What an optimal T2′ certificate looks like

Example 1: triplet cyanonitrene with its N1–C–N3 angle at 160°, in 6-31G

Triplet cyanonitrene (CN₂, SMILES N#C[N], with its heavy atoms numbered from the left), with its N1–C–N3 angle set to 160°. Its nuclei are fixed at these points, in Å:
N1 0 −1.188 0.063
C 0 0 −0.147
N3 0 1.188 0.063
We keep 14 electrons in 24 localized ROHF/6-31G orbitals of the triplet, and freeze 6 core electrons. Filled in Hartree–Fock: 1 = sp(N1), 2 = σ(N1–C), 3 = πx(N1–C–N3), 4 = π(N1–C–N3), 5 = σ(C–N3), 6 = sp(N3). Half filled: 7 = px(N1) − px(N3), 8 = p(N1) − p(N3). Empty: 9 = σ*(N1–C), 10 = πx*(N1–C–N3), 11 = π*(N1–C–N3), 12 = σ*(C–N3). Outer (empty, and beyond the valence shells): 13–16 = s, px, py, pz on N1; 17–20 = s, px, py, pz on C; 21–24 = s, px, py, pz on N3.

H is the Hamiltonian in these orbitals, defined by its integrals rounded to doubles, and E₀ is its lowest triplet energy, in this finite basis and not the continuum. Energies are in millihartree, measured from the Hartree–Fock energy, rounded to −146.57128 hartree. Hartree–Fock means the solution that our iterations reach, which need not be the lowest. Bounds are proved, rounding errors included, and other numbers are only computed. The bounds are rounded outwards, and the windows between them come from the printed numbers. A solve can stop short of its optimum, usually by under 0.1 millihartree, so two solves of the same program can differ slightly.

A lower bound L comes from a semidefinite program that writes H − L as a sum of squares, plus terms that vanish at this electron number and spin. The P, Q and G conditions supply the squares O†O in which O is a sum of terms a_p a_q (P), of terms a†_p a†_q (Q), or of terms a†_p a_q and a constant (G). The T2′ condition supplies (C + u)†(C + u) + (C + v)(C + v)†, whose three-body parts cancel. Here C is a sum of cubic terms a†_p a_q a_r, and u and v are sums of single annihilators. We take the state with S_z = S, and use the terms of T2′ that change S_z by ½. The dual program minimizes the energy over one- and two-electron density matrices that give the vanishing terms a zero mean and no allowed square a negative one. No real state need have these relaxed density matrices. A square's mean is a quadratic form in its coefficients, so each condition says that this form's matrix has no negative eigenvalue. To write it, we normal-order the terms with respect to Hartree–Fock, and count distinct products of spin-orbital operators as orthonormal.

An upper bound comes from a trial state, for which we try two or more choices of orbitals and starting point, suggested by a rough solve with T2′, and keep the most promising. Apart from the bound, we compute the state's second-order perturbation correction, from a random sample of its terms if there are too many to sum. After the rough solve, each solve starts near the trial state's density matrices or from an earlier solution, so a relaxed value that hardly affects the lower bound can stay too close to the trial state's.

A selected-CI trial state of about 2 million determinants in natural orbitals gives E₀ ≤ −329.8, and second-order perturbation theory would lower its energy by 1.2. P, Q and G give E₀ ≥ −413.4, so the window between the bounds is 83.6 wide. Adding T2′ gives E₀ ≥ −334.5, a window of 4.7.

Where the energy is. The pair energy of two occupied orbitals is the mean of the terms of H that move an electron from each into the empty orbitals.
pair (a selection) | in the trial state | relaxed, with P, Q and G | relaxed, with T2′ too
3,3: πx(N1–C–N3), πx(N1–C–N3) | −11.7 | −14.8 | −11.8
3,4: πx(N1–C–N3), π(N1–C–N3) | −15.5 | −19.5 | −15.8
3,5: πx(N1–C–N3), σ(C–N3) | −10.2 | −13.7 | −10.4
3,6: πx(N1–C–N3), sp(N3) | −5.0 | −6.6 | −5.1
4,4: π(N1–C–N3), π(N1–C–N3) | −12.4 | −15.6 | −12.5
4,6: π(N1–C–N3), sp(N3) | −5.0 | −6.5 | −5.2
5,5: σ(C–N3), σ(C–N3) | −10.1 | −15.3 | −10.3
5,8: σ(C–N3), [p(N1) − p(N3)] | −4.7 | −6.0 | −4.8
6,6: sp(N3), sp(N3) | −10.1 | −14.6 | −10.5
6,8: sp(N3), [p(N1) − p(N3)] | −5.0 | −6.6 | −5.2
7,8: [px(N1) − px(N3)], [p(N1) − p(N3)] | −6.1 | −8.0 | −6.3

Where the slack is. The certificate isn't unique, since a conserved quantity such as N̂ times an annihilator can be moved between C and u and v. We move all of those out of C, which makes its coefficients traceless. A block's weight is the sum of its squared coefficients, its rank counts its orthogonal squares that weigh over 1 millihartree, and its slack is the mean of its squares in the trial state. The slacks add up to the window, apart from rounding. With T2′, the ranks can depend on how many squares our solver starts with, and need not be what the optimum requires. With P, Q and G alone:
block | rank | weight | slack
same-spin P | 229 | 17000 | 5.96
opposite-spin P | 266 | 21000 | 10.09
same-spin Q | 10 | 290 | 0.97
opposite-spin Q | 22 | 2100 | 7.20
spin-conserving G | 208 | 31000 | 48.88
spin-flip G | 154 | 8100 | 10.45
With T2′:
block | rank | weight | slack
same-spin P | 91 | 2200 | 0.01
opposite-spin P | 109 | 5600 | 0.05
same-spin Q | 0 | under 1 | 0.00
opposite-spin Q | 2 | 270 | 0.08
spin-conserving G | 25 | 2600 | 0.69
spin-flip G | 17 | 150 | 0.01
T2′ | 55 | 35000 | 3.84

Dressed annihilators. The Hartree–Fock state is annihilated by a_s if s is empty and by a†_s if s is filled. So call a_s the leading term of s, in u if s is empty and in v if it is filled. Let Z be the Gram matrix of the T2′ squares' coefficients, and let W be its block on the leading terms. Column s of Z W⁻¹ defines a square τ_s with the coefficient 1 on the leading term of s and 0 on the other leading terms. With no repulsion, W could be f − μ on the empty orbitals and μ − f on the filled ones, for the Fock matrix f and a Fermi level μ. The table compares them, for the valence orbitals and one outer orbital of each type. It then gives, in thousandths, the trial state's mean of the leading term's square alone (n_s or 1 − n_s, for one spin), its mean of τ_s, and the mean of τ_s at the relaxed density matrices of P, Q and G, where a negative value is a violation. We start the solver with each W_ss near |f_ss − μ|. We stop it once the bound has settled, so a W_ss that hardly affects the bound can still be well off its optimal value.
orbital (a selection) | f_ss | W_ss | leading term alone | τ_s | τ_s, relaxed
1↑ sp(N1) | −765 | 361 | 11.9 | 0.56 | −8.9
1↓ sp(N1) | −666 | 112 | 14.9 | 1.25 | 0.1
2↑ σ(N1–C) | −1246 | 808 | 10.9 | 0.19 | −6.8
2↓ σ(N1–C) | −1187 | 608 | 12.3 | 0.31 | −8.2
3↑ πx(N1–C–N3) | −668 | 325 | 28.4 | 0.42 | −10.9
3↓ πx(N1–C–N3) | −523 | 106 | 59.4 | 1.22 | −21.7
4↑ π(N1–C–N3) | −667 | 322 | 30.0 | 0.46 | −11.5
4↓ π(N1–C–N3) | −524 | 105 | 60.8 | 1.41 | −23.3
5↑ σ(C–N3) | −1246 | 808 | 10.9 | 0.19 | −6.8
5↓ σ(C–N3) | −1187 | 608 | 12.3 | 0.31 | −8.1
6↑ sp(N3) | −765 | 361 | 11.9 | 0.56 | −8.9
6↓ sp(N3) | −666 | 112 | 14.9 | 1.24 | 0.1
7↑ px(N1) − px(N3) | −476 | 162 | 35.8 | 0.81 | −8.9
7↓ px(N1) − px(N3) | −9 | 45 | 35.4 | 2.13 | −13.1
8↑ p(N1) − p(N3) | −475 | 159 | 36.3 | 0.87 | −8.2
8↓ p(N1) − p(N3) | −7 | 47 | 36.2 | 2.14 | −14.1
9↑ σ*(N1–C) | 885 | 687 | 13.2 | 0.27 | −7.1
9↓ σ*(N1–C) | 920 | 879 | 12.0 | 0.14 | −5.6
10↑ πx*(N1–C–N3) | 232 | 129 | 55.4 | 1.33 | −24.9
10↓ πx*(N1–C–N3) | 373 | 347 | 24.9 | 0.35 | −9.9
11↑ π*(N1–C–N3) | 249 | 144 | 56.1 | 1.53 | −25.3
11↓ π*(N1–C–N3) | 389 | 363 | 25.5 | 0.40 | −10.2
12↑ σ*(C–N3) | 885 | 687 | 13.2 | 0.27 | −7.1
12↓ σ*(C–N3) | 920 | 879 | 12.0 | 0.14 | −5.6
13↑ outer s(N1) | 1508 | 1295 | 3.3 | 0.05 | −0.4
14↑ outer px(N1) | 925 | 757 | 4.1 | 0.08 | −0.8
17↑ outer s(C) | 754 | 646 | 1.7 | 0.07 | −0.2
18↑ outer px(C) | 741 | 622 | 2.2 | 0.06 | −0.5

Off the diagonal, for spin up:
orbitals (a selection) | f_st | W_st
5,6 (occupied) | −225 | 186
2,5 (occupied) | −65 | 60
4,5 (occupied) | −19 | 16
2,6 (occupied) | 13 | −11
9,12 (empty) | 313 | 282
19,21 (empty) | −217 | −209
9,17 (empty) | 207 | 173
9,15 (empty) | −202 | −156

Double excitations. If the state has the amplitude t on the excitation i↑ j↓ → a↑ b↓, then to first order τ_a needs the term −t a†_b↓ a_j↓ a_i↑ and τ_i the term t a†_j↓ a_b↓ a_a↑, in order to vanish on it. First-order perturbation theory with the diagonal of f gives t = −(ai|bj)/Δ, where Δ = f_aa + f_bb − f_ii − f_jj. The trial state's counterpart is ⟨a†_a↑ a†_b↓ a_j↓ a_i↑⟩.
i,j → a,b (a selection) | (ai|bj) | Δ | first-order t | trial state | coefficient in τ_a | in τ_i
1,1 → 15,15: sp(N1), sp(N1) → outer py(N1), outer py(N1) | 60 | 3248 | −0.018 | −0.025 | 0.026 | −0.014
2,2 → 9,9: σ(N1–C), σ(N1–C) → σ*(N1–C), σ*(N1–C) | 162 | 4238 | −0.038 | −0.045 | 0.043 | −0.044
3,3 → 10,10: πx(N1–C–N3), πx(N1–C–N3) → πx*(N1–C–N3), πx*(N1–C–N3) | 105 | 1796 | −0.058 | −0.084 | 0.089 | −0.072
3,4 → 10,11: πx(N1–C–N3), π(N1–C–N3) → πx*(N1–C–N3), π*(N1–C–N3) | 81 | 1813 | −0.045 | −0.054 | 0.061 | −0.049
3,4 → 11,10: πx(N1–C–N3), π(N1–C–N3) → π*(N1–C–N3), πx*(N1–C–N3) | 12 | 1814 | −0.007 | −0.022 | 0.020 | −0.015
3,5 → 10,12: πx(N1–C–N3), σ(C–N3) → πx*(N1–C–N3), σ*(C–N3) | −80 | 3007 | 0.027 | 0.029 | −0.033 | 0.030
4,3 → 10,11: π(N1–C–N3), πx(N1–C–N3) → πx*(N1–C–N3), π*(N1–C–N3) | 12 | 1811 | −0.007 | −0.022 | 0.019 | −0.015
4,3 → 11,10: π(N1–C–N3), πx(N1–C–N3) → π*(N1–C–N3), πx*(N1–C–N3) | 81 | 1812 | −0.045 | −0.054 | 0.063 | −0.050
4,4 → 11,11: π(N1–C–N3), π(N1–C–N3) → π*(N1–C–N3), π*(N1–C–N3) | 105 | 1829 | −0.057 | −0.085 | 0.094 | −0.075
5,3 → 12,10: σ(C–N3), πx(N1–C–N3) → σ*(C–N3), πx*(N1–C–N3) | −80 | 3027 | 0.026 | 0.029 | −0.029 | 0.028
6,6 → 10,7: sp(N3), sp(N3) → πx*(N1–C–N3), [px(N1) − px(N3)] | −41 | 1654 | 0.025 | 0.027 | −0.035 | 0.048
6,6 → 11,8: sp(N3), sp(N3) → π*(N1–C–N3), [p(N1) − p(N3)] | −40 | 1673 | 0.024 | 0.026 | −0.035 | 0.047
6,6 → 11,11: sp(N3), sp(N3) → π*(N1–C–N3), π*(N1–C–N3) | 35 | 2069 | −0.017 | −0.022 | 0.030 | −0.032
6,6 → 21,21: sp(N3), sp(N3) → outer s(N3), outer s(N3) | 92 | 4485 | −0.021 | −0.026 | 0.027 | −0.017
7,2 → 10,9: [px(N1) − px(N3)], σ(N1–C) → πx*(N1–C–N3), σ*(N1–C) | 68 | 2815 | −0.024 | −0.021 | 0.022 | −0.023
7,3 → 10,7: [px(N1) − px(N3)], πx(N1–C–N3) → πx*(N1–C–N3), [px(N1) − px(N3)] | 127 | 1222 | −0.104 | −0.118 | 0.123 | −0.135
7,4 → 10,8: [px(N1) − px(N3)], π(N1–C–N3) → πx*(N1–C–N3), [p(N1) − p(N3)] | 109 | 1225 | −0.089 | −0.073 | 0.087 | −0.095
7,4 → 11,7: [px(N1) − px(N3)], π(N1–C–N3) → π*(N1–C–N3), [px(N1) − px(N3)] | 9 | 1240 | −0.007 | −0.035 | 0.028 | −0.030
8,2 → 11,9: [p(N1) − p(N3)], σ(N1–C) → π*(N1–C–N3), σ*(N1–C) | 68 | 2831 | −0.024 | −0.021 | 0.023 | −0.023
8,3 → 10,8: [p(N1) − p(N3)], πx(N1–C–N3) → πx*(N1–C–N3), [p(N1) − p(N3)] | 9 | 1223 | −0.007 | −0.034 | 0.027 | −0.029
8,3 → 11,7: [p(N1) − p(N3)], πx(N1–C–N3) → π*(N1–C–N3), [px(N1) − px(N3)] | 109 | 1238 | −0.088 | −0.074 | 0.090 | −0.097
8,4 → 11,8: [p(N1) − p(N3)], π(N1–C–N3) → π*(N1–C–N3), [p(N1) − p(N3)] | 126 | 1241 | −0.102 | −0.118 | 0.125 | −0.137

Other terms. These are the largest coefficients of a†_p↓ a_q↓ a_r↑ in some of the τ_s for spin up. Before each we give the integral (sr|pq), to which its product with a†_s contributes.

τ_4, led by π(N1–C–N3):
p,q,r | (sr|pq) | coefficient
20,20,11: outer pz(C), outer pz(C), π*(N1–C–N3) | −83 | 0.12
4,8,8: π(N1–C–N3), [p(N1) − p(N3)], [p(N1) − p(N3)] | 133 | −0.11
6,6,8: sp(N3), sp(N3), [p(N1) − p(N3)] | −162 | 0.10
1,1,8: sp(N1), sp(N1), [p(N1) − p(N3)] | 162 | −0.10
16,16,8: outer pz(N1), outer pz(N1), [p(N1) − p(N3)] | 128 | −0.10
24,24,8: outer pz(N3), outer pz(N3), [p(N1) − p(N3)] | −128 | 0.10
8,8,11: [p(N1) − p(N3)], [p(N1) − p(N3)], π*(N1–C–N3) | 54 | −0.09
13,13,8: outer s(N1), outer s(N1), [p(N1) − p(N3)] | 121 | −0.09

τ_10, led by πx*(N1–C–N3):
p,q,r | (sr|pq) | coefficient
1,1,7: sp(N1), sp(N1), [px(N1) − px(N3)] | 171 | 0.20
6,6,7: sp(N3), sp(N3), [px(N1) − px(N3)] | −171 | −0.20
18,10,10: outer px(C), πx*(N1–C–N3), πx*(N1–C–N3) | 77 | 0.17
1,7,1: sp(N1), [px(N1) − px(N3)], sp(N1) | 41 | 0.16
6,7,6: sp(N3), [px(N1) − px(N3)], sp(N3) | −41 | −0.16
3,10,3: πx(N1–C–N3), πx*(N1–C–N3), πx(N1–C–N3) | 105 | 0.15
8,4,22: [p(N1) − p(N3)], π(N1–C–N3), outer px(N3) | 45 | −0.14
8,4,14: [p(N1) − p(N3)], π(N1–C–N3), outer px(N1) | −45 | 0.14

τ_11, led by π*(N1–C–N3):
p,q,r | (sr|pq) | coefficient
6,6,8: sp(N3), sp(N3), [p(N1) − p(N3)] | −170 | −0.20
1,1,8: sp(N1), sp(N1), [p(N1) − p(N3)] | 170 | 0.20
6,8,6: sp(N3), [p(N1) − p(N3)], sp(N3) | −40 | −0.18
1,8,1: sp(N1), [p(N1) − p(N3)], sp(N1) | 40 | 0.18
20,11,11: outer pz(C), π*(N1–C–N3), π*(N1–C–N3) | 78 | 0.16
4,11,4: π(N1–C–N3), π*(N1–C–N3), π(N1–C–N3) | 105 | 0.16
11,11,11: π*(N1–C–N3), π*(N1–C–N3), π*(N1–C–N3) | 505 | 0.14
6,11,6: sp(N3), π*(N1–C–N3), sp(N3) | 35 | 0.14

τ_12, led by σ*(C–N3):
p,q,r | (sr|pq) | coefficient
6,6,6: sp(N3), sp(N3), sp(N3) | 61 | 0.14
23,23,6: outer py(N3), outer py(N3), sp(N3) | 35 | 0.08
1,1,1: sp(N1), sp(N1), sp(N1) | 30 | 0.08
21,21,6: outer s(N3), outer s(N3), sp(N3) | 16 | 0.06
21,23,6: outer s(N3), outer py(N3), sp(N3) | 28 | 0.05
12,12,12: σ*(C–N3), σ*(C–N3), σ*(C–N3) | 736 | 0.05
23,21,6: outer py(N3), outer s(N3), sp(N3) | 28 | 0.05
10,11,10: πx*(N1–C–N3), π*(N1–C–N3), πx*(N1–C–N3) | −1 | 0.05

How the squares rebuild H. The term a†_s↑ a†_p↓ a_q↓ a_r↑ has the coefficient (sr|pq) in H. The T2′ squares supply it through products of a cubic term with a single operator from u or v, which can carry any of the four indices, and through products of two cubic terms. Up to rounding, the parts in each row add up to the integral.
integral (a selection) | value | single s | single r | single p | single q | two cubic terms | P | Q and G
(2,9|2,9) | 162 | 34 | 31 | 25 | 40 | 3 | 1 | 28
(3,7|3,7) | 134 | 37 | 4 | 13 | 12 | 47 | 0 | 20
(3,7|8,11) | 109 | 24 | 4 | 1 | 20 | 48 | 0 | 12
(3,7|10,7) | 127 | 20 | 12 | 24 | 5 | 53 | 0 | 15
(4,8|4,8) | 133 | 37 | 4 | 13 | 12 | 46 | 0 | 20
(4,8|7,10) | 109 | 25 | 3 | 1 | 19 | 48 | 0 | 12
(4,8|11,8) | 126 | 20 | 11 | 24 | 5 | 51 | 0 | 14
(7,10|7,10) | 131 | 25 | 21 | 1 | 30 | 37 | 1 | 17
(8,11|8,11) | 131 | 25 | 21 | 1 | 30 | 35 | 1 | 17

Example 2: the radical anion of dinitrogen dioxide, in the valence orbitals of 6-31G

The definitions and methods carry over from above, with every symbol now referring to this example.

N₂O₂⁻, the radical anion of dinitrogen dioxide (SMILES O=NN=O, with its heavy atoms numbered from the left). Its nuclei are fixed at these points, in Å:
O1 −0.092 −1.699 0
N2 0.353 −0.509 0
N3 −0.353 0.509 0
O4 0.092 1.699 0
We keep 23 electrons in 16 localized ROHF/6-31G valence orbitals of the doublet, freeze 8 core electrons and leave out everything beyond the span of the intrinsic atomic orbitals (built on a minimal ANO-RCC basis). Filled in Hartree–Fock: 1 = s(O1), 2 = p(O1), 3 = pz(O1), 4 = σ(O1–N2), 5 = σ(N2–N3), 6 = sp(N2) − sp(N3), 7 = πz(N2–N3), 8 = σ(N3–O4), 9 = s(O4), 10 = p(O4), 11 = pz(O4). Half filled: 12 = p(O1) − sp(N2) − sp(N3) − p(O4). Empty: 13 = σ*(O1–N2), 14 = πz*(N2–N3), 15 = σ*(N2–N3), 16 = σ*(N3–O4).

H is the Hamiltonian in these orbitals, defined by its integrals rounded to doubles, and E₀ is its lowest doublet energy, in this finite basis and not the continuum. Energies are in millihartree, measured from the Hartree–Fock energy, rounded to −258.29191 hartree.

A selected-CI trial state of about 1 million determinants in natural orbitals gives E₀ ≤ −239.7, and second-order perturbation theory would lower its energy by less than 0.01. P, Q and G give E₀ ≥ −289.2, so the window between the bounds is 49.5 wide. Adding T2′ gives E₀ ≥ −243.6, a window of 3.9.

Where the energy is.
pair (a selection) | in the trial state | relaxed, with P, Q and G | relaxed, with T2′ too
3,4: pz(O1), σ(O1–N2) | −10.4 | −11.6 | −10.5
5,5: σ(N2–N3), σ(N2–N3) | −6.0 | −9.5 | −6.2
5,7: σ(N2–N3), πz(N2–N3) | −12.3 | −14.1 | −12.3
6,6: [sp(N2) − sp(N3)], [sp(N2) − sp(N3)] | −2.5 | −4.6 | −2.6
7,7: πz(N2–N3), πz(N2–N3) | −20.1 | −22.2 | −20.3
7,8: πz(N2–N3), σ(N3–O4) | −4.9 | −6.5 | −5.0
7,12: πz(N2–N3), [p(O1) − sp(N2) − sp(N3) − p(O4)] | −4.0 | −5.5 | −4.0
8,8: σ(N3–O4), σ(N3–O4) | −14.2 | −16.7 | −14.4

Where the slack is. With P, Q and G alone:
block | rank | weight | slack
same-spin P | 1 | 11 | 0.02
opposite-spin P | 5 | 360 | 1.31
same-spin Q | 111 | 7800 | 3.38
opposite-spin Q | 133 | 15000 | 9.15
spin-conserving G | 92 | 16000 | 30.10
spin-flip G | 70 | 4500 | 5.47
With T2′:
block | rank | weight | slack
same-spin P | 0 | under 1 | 0.00
opposite-spin P | 0 | under 1 | 0.00
same-spin Q | 44 | 2300 | 0.07
opposite-spin Q | 52 | 7300 | 0.21
spin-conserving G | 12 | 910 | 0.37
spin-flip G | 15 | 360 | 0.02
T2′ | 36 | 16000 | 3.09

Dressed annihilators. Here W is nearly singular, so in forming the τ_s we don't count the leading terms of 2↓, 3↓ and 12↓.
orbital | f_ss | W_ss | leading term alone | τ_s | τ_s, relaxed
1↑ s(O1) | −765 | 514 | 2.3 | 0.07 | −0.6
1↓ s(O1) | −740 | 486 | 3.4 | 0.10 | −0.9
2↑ p(O1) | −335 | 196 | 4.2 | 0.24 | −0.5
2↓ p(O1) | −269 | 126 | 29.7 | – | –
3↑ pz(O1) | −267 | 170 | 21.2 | 0.66 | −4.6
3↓ pz(O1) | −261 | 115 | 18.2 | – | –
4↑ σ(O1–N2) | −876 | 675 | 15.8 | 0.18 | −3.5
4↓ σ(O1–N2) | −852 | 608 | 17.3 | 0.22 | −4.8
5↑ σ(N2–N3) | −1148 | 919 | 6.9 | 0.08 | −3.3
5↓ σ(N2–N3) | −1109 | 839 | 7.2 | 0.11 | −4.8
6↑ sp(N2) − sp(N3) | −537 | 338 | 5.0 | 0.31 | −1.7
6↓ sp(N2) − sp(N3) | −389 | 198 | 24.6 | 0.71 | −6.1
7↑ πz(N2–N3) | −368 | 265 | 38.1 | 0.86 | −5.8
7↓ πz(N2–N3) | −353 | 187 | 34.6 | 0.70 | −6.8
8↑ σ(N3–O4) | −876 | 673 | 15.8 | 0.18 | −3.5
8↓ σ(N3–O4) | −852 | 611 | 17.3 | 0.22 | −4.6
9↑ s(O4) | −765 | 508 | 2.3 | 0.07 | −0.6
9↓ s(O4) | −740 | 497 | 3.4 | 0.10 | −1.0
10↑ p(O4) | −335 | 197 | 4.2 | 0.23 | −0.5
10↓ p(O4) | −269 | 126 | 29.7 | 0.89 | −5.4
11↑ pz(O4) | −267 | 170 | 21.2 | 0.66 | −4.6
11↓ pz(O4) | −261 | 115 | 18.2 | 0.70 | −6.2
12↑ | −182 | 33 | 9.7 | 0.82 | 2.6
12↓ | 254 | 2 | 80.6 | – | –
13↑ σ*(O1–N2) | 843 | 400 | 22.9 | 0.43 | −8.4
13↓ σ*(O1–N2) | 868 | 480 | 19.7 | 0.29 | −8.1
14↑ πz*(N2–N3) | 392 | 74 | 83.3 | 2.00 | −0.5
14↓ πz*(N2–N3) | 410 | 143 | 70.1 | 1.97 | −30.5
15↑ σ*(N2–N3) | 966 | 522 | 17.5 | 0.29 | −10.4
15↓ σ*(N2–N3) | 1024 | 579 | 13.4 | 0.22 | −9.6
16↑ σ*(N3–O4) | 843 | 400 | 22.9 | 0.43 | −8.4
16↓ σ*(N3–O4) | 868 | 479 | 19.7 | 0.29 | −8.1

Off the diagonal, for spin up:
orbitals (a selection) | f_st | W_st
8,9 (occupied) | −328 | 254
5,8 (occupied) | −130 | 108
5,10 (occupied) | −111 | 107
7,11 (occupied) | −109 | 87
13,16 (empty) | −91 | −80
15,16 (empty) | 71 | 67

Double excitations.
i,j → a,b (a selection) | (ai|bj) | Δ | first-order t | trial state | coefficient in τ_a | in τ_i
3,2 → 14,12: pz(O1), p(O1) → πz*(N2–N3), [p(O1) − sp(N2) − sp(N3) − p(O4)] | −54 | 1182 | 0.046 | 0.058 | −0.048 | 0.082
3,3 → 14,14: pz(O1), pz(O1) → πz*(N2–N3), πz*(N2–N3) | 65 | 1330 | −0.049 | −0.051 | 0.051 | −0.081
3,4 → 14,13: pz(O1), σ(O1–N2) → πz*(N2–N3), σ*(O1–N2) | −77 | 2379 | 0.032 | 0.040 | −0.041 | 0.046
3,7 → 14,14: pz(O1), πz(N2–N3) → πz*(N2–N3), πz*(N2–N3) | −18 | 1422 | 0.013 | 0.038 | −0.036 | 0.041
4,2 → 13,12: σ(O1–N2), p(O1) → σ*(O1–N2), [p(O1) − sp(N2) − sp(N3) − p(O4)] | 78 | 2242 | −0.035 | −0.047 | 0.032 | −0.053
5,5 → 15,15: σ(N2–N3), σ(N2–N3) → σ*(N2–N3), σ*(N2–N3) | 134 | 4247 | −0.032 | −0.039 | 0.031 | −0.044
5,7 → 15,14: σ(N2–N3), πz(N2–N3) → σ*(N2–N3), πz*(N2–N3) | 105 | 2877 | −0.036 | −0.038 | 0.035 | −0.052
6,6 → 14,14: [sp(N2) − sp(N3)], [sp(N2) − sp(N3)] → πz*(N2–N3), πz*(N2–N3) | 45 | 1728 | −0.026 | −0.031 | 0.027 | −0.045
6,7 → 14,12: [sp(N2) − sp(N3)], πz(N2–N3) → πz*(N2–N3), [p(O1) − sp(N2) − sp(N3) − p(O4)] | −20 | 1536 | 0.013 | 0.029 | −0.011 | 0.033
7,2 → 14,12: πz(N2–N3), p(O1) → πz*(N2–N3), [p(O1) − sp(N2) − sp(N3) − p(O4)] | 11 | 1283 | −0.009 | −0.031 | 0.049 | −0.039
7,3 → 14,14: πz(N2–N3), pz(O1) → πz*(N2–N3), πz*(N2–N3) | −18 | 1431 | 0.013 | 0.037 | −0.053 | 0.047
7,5 → 14,15: πz(N2–N3), σ(N2–N3) → πz*(N2–N3), σ*(N2–N3) | 105 | 2893 | −0.036 | −0.034 | 0.031 | −0.040
7,6 → 14,12: πz(N2–N3), [sp(N2) − sp(N3)] → πz*(N2–N3), [p(O1) − sp(N2) − sp(N3) − p(O4)] | −113 | 1403 | 0.081 | 0.084 | −0.105 | 0.116
7,7 → 14,14: πz(N2–N3), πz(N2–N3) → πz*(N2–N3), πz*(N2–N3) | 158 | 1523 | −0.104 | −0.122 | 0.119 | −0.146
8,8 → 16,16: σ(N3–O4), σ(N3–O4) → σ*(N3–O4), σ*(N3–O4) | 195 | 3439 | −0.057 | −0.070 | 0.060 | −0.077
8,11 → 16,14: σ(N3–O4), pz(O4) → σ*(N3–O4), πz*(N2–N3) | −77 | 2390 | 0.032 | 0.037 | −0.028 | 0.045
11,6 → 14,12: pz(O4), [sp(N2) − sp(N3)] → πz*(N2–N3), [p(O1) − sp(N2) − sp(N3) − p(O4)] | 13 | 1302 | −0.010 | −0.038 | 0.031 | −0.049
12,7 → 15,14: [p(O1) − sp(N2) − sp(N3) − p(O4)], πz(N2–N3) → σ*(N2–N3), πz*(N2–N3) | 63 | 1911 | −0.033 | −0.032 | 0.044 | −0.055

Other terms.

τ_2, led by p(O1):
p,q,r | (sr|pq) | coefficient
4,13,2: σ(O1–N2), σ*(O1–N2), p(O1) | 119 | −0.14
3,14,2: pz(O1), πz*(N2–N3), p(O1) | −99 | 0.10
4,13,1: σ(O1–N2), σ*(O1–N2), s(O1) | 6 | 0.10
2,12,2: p(O1), [p(O1) − sp(N2) − sp(N3) − p(O4)], p(O1) | 115 | −0.09
1,1,2: s(O1), s(O1), p(O1) | 671 | −0.08
2,2,2: p(O1), p(O1), p(O1) | 662 | −0.08
4,13,12: σ(O1–N2), σ*(O1–N2), [p(O1) − sp(N2) − sp(N3) − p(O4)] | 78 | −0.07
3,3,2: pz(O1), pz(O1), p(O1) | 613 | −0.07

τ_11, led by pz(O4):
p,q,r | (sr|pq) | coefficient
9,9,14: s(O4), s(O4), πz*(N2–N3) | 145 | −0.18
10,12,11: p(O4), [p(O1) − sp(N2) − sp(N3) − p(O4)], pz(O4) | −107 | 0.16
11,11,14: pz(O4), pz(O4), πz*(N2–N3) | 126 | −0.13
10,10,14: p(O4), p(O4), πz*(N2–N3) | 99 | −0.13
11,14,11: pz(O4), πz*(N2–N3), pz(O4) | 126 | −0.12
9,9,11: s(O4), s(O4), pz(O4) | 692 | −0.11
13,13,14: σ*(O1–N2), σ*(O1–N2), πz*(N2–N3) | −71 | 0.10
16,16,11: σ*(N3–O4), σ*(N3–O4), pz(O4) | 602 | −0.10

τ_12:
p,q,r | (sr|pq) | coefficient
6,12,6: [sp(N2) − sp(N3)], [p(O1) − sp(N2) − sp(N3) − p(O4)], [sp(N2) − sp(N3)] | 148 | −0.26
7,14,6: πz(N2–N3), πz*(N2–N3), [sp(N2) − sp(N3)] | −113 | 0.16
13,13,15: σ*(O1–N2), σ*(O1–N2), σ*(N2–N3) | 85 | −0.11
16,16,15: σ*(N3–O4), σ*(N3–O4), σ*(N2–N3) | −85 | 0.11
4,4,15: σ(O1–N2), σ(O1–N2), σ*(N2–N3) | 83 | −0.10
8,8,15: σ(N3–O4), σ(N3–O4), σ*(N2–N3) | −83 | 0.10
14,7,15: πz*(N2–N3), πz(N2–N3), σ*(N2–N3) | 63 | −0.09
7,6,14: πz(N2–N3), [sp(N2) − sp(N3)], πz*(N2–N3) | −21 | 0.09

τ_14, led by πz*(N2–N3):
p,q,r | (sr|pq) | coefficient
6,14,6: [sp(N2) − sp(N3)], πz*(N2–N3), [sp(N2) − sp(N3)] | 45 | 0.25
10,10,11: p(O4), p(O4), pz(O4) | 99 | 0.20
2,2,3: p(O1), p(O1), pz(O1) | −99 | −0.20
3,3,3: pz(O1), pz(O1), pz(O1) | −126 | −0.18
11,11,11: pz(O4), pz(O4), pz(O4) | 126 | 0.18
5,6,7: σ(N2–N3), [sp(N2) − sp(N3)], πz(N2–N3) | 84 | 0.18
7,7,14: πz(N2–N3), πz(N2–N3), πz*(N2–N3) | 514 | 0.16
1,1,3: s(O1), s(O1), pz(O1) | −145 | −0.16

How the squares rebuild H.
integral (a selection) | value | single s | single r | single p | single q | two cubic terms | P | Q and G
(1,3|1,3) | 122 | 6 | 0 | 9 | 0 | −3 | 0 | 109
(2,12|4,13) | 78 | 13 | 0 | 26 | 16 | 16 | 0 | 7
(5,6|7,14) | 84 | 16 | 4 | 16 | 18 | 11 | 0 | 19
(5,6|12,6) | −98 | −4 | −19 | −1 | −9 | −17 | 0 | −49
(6,12|6,12) | 148 | 35 | 0 | 11 | 1 | 30 | 0 | 70
(6,12|7,14) | −113 | −23 | −1 | −16 | −15 | −35 | 0 | −22
(7,14|7,14) | 158 | 32 | 9 | 24 | 21 | 44 | 0 | 28
(7,14|12,15) | 63 | 6 | 3 | −1 | 21 | 25 | 0 | 8
(8,16|8,16) | 195 | 49 | 26 | 46 | 31 | 20 | 0 | 23
(9,10|9,10) | 114 | 6 | 1 | 2 | 0 | −3 | 0 | 107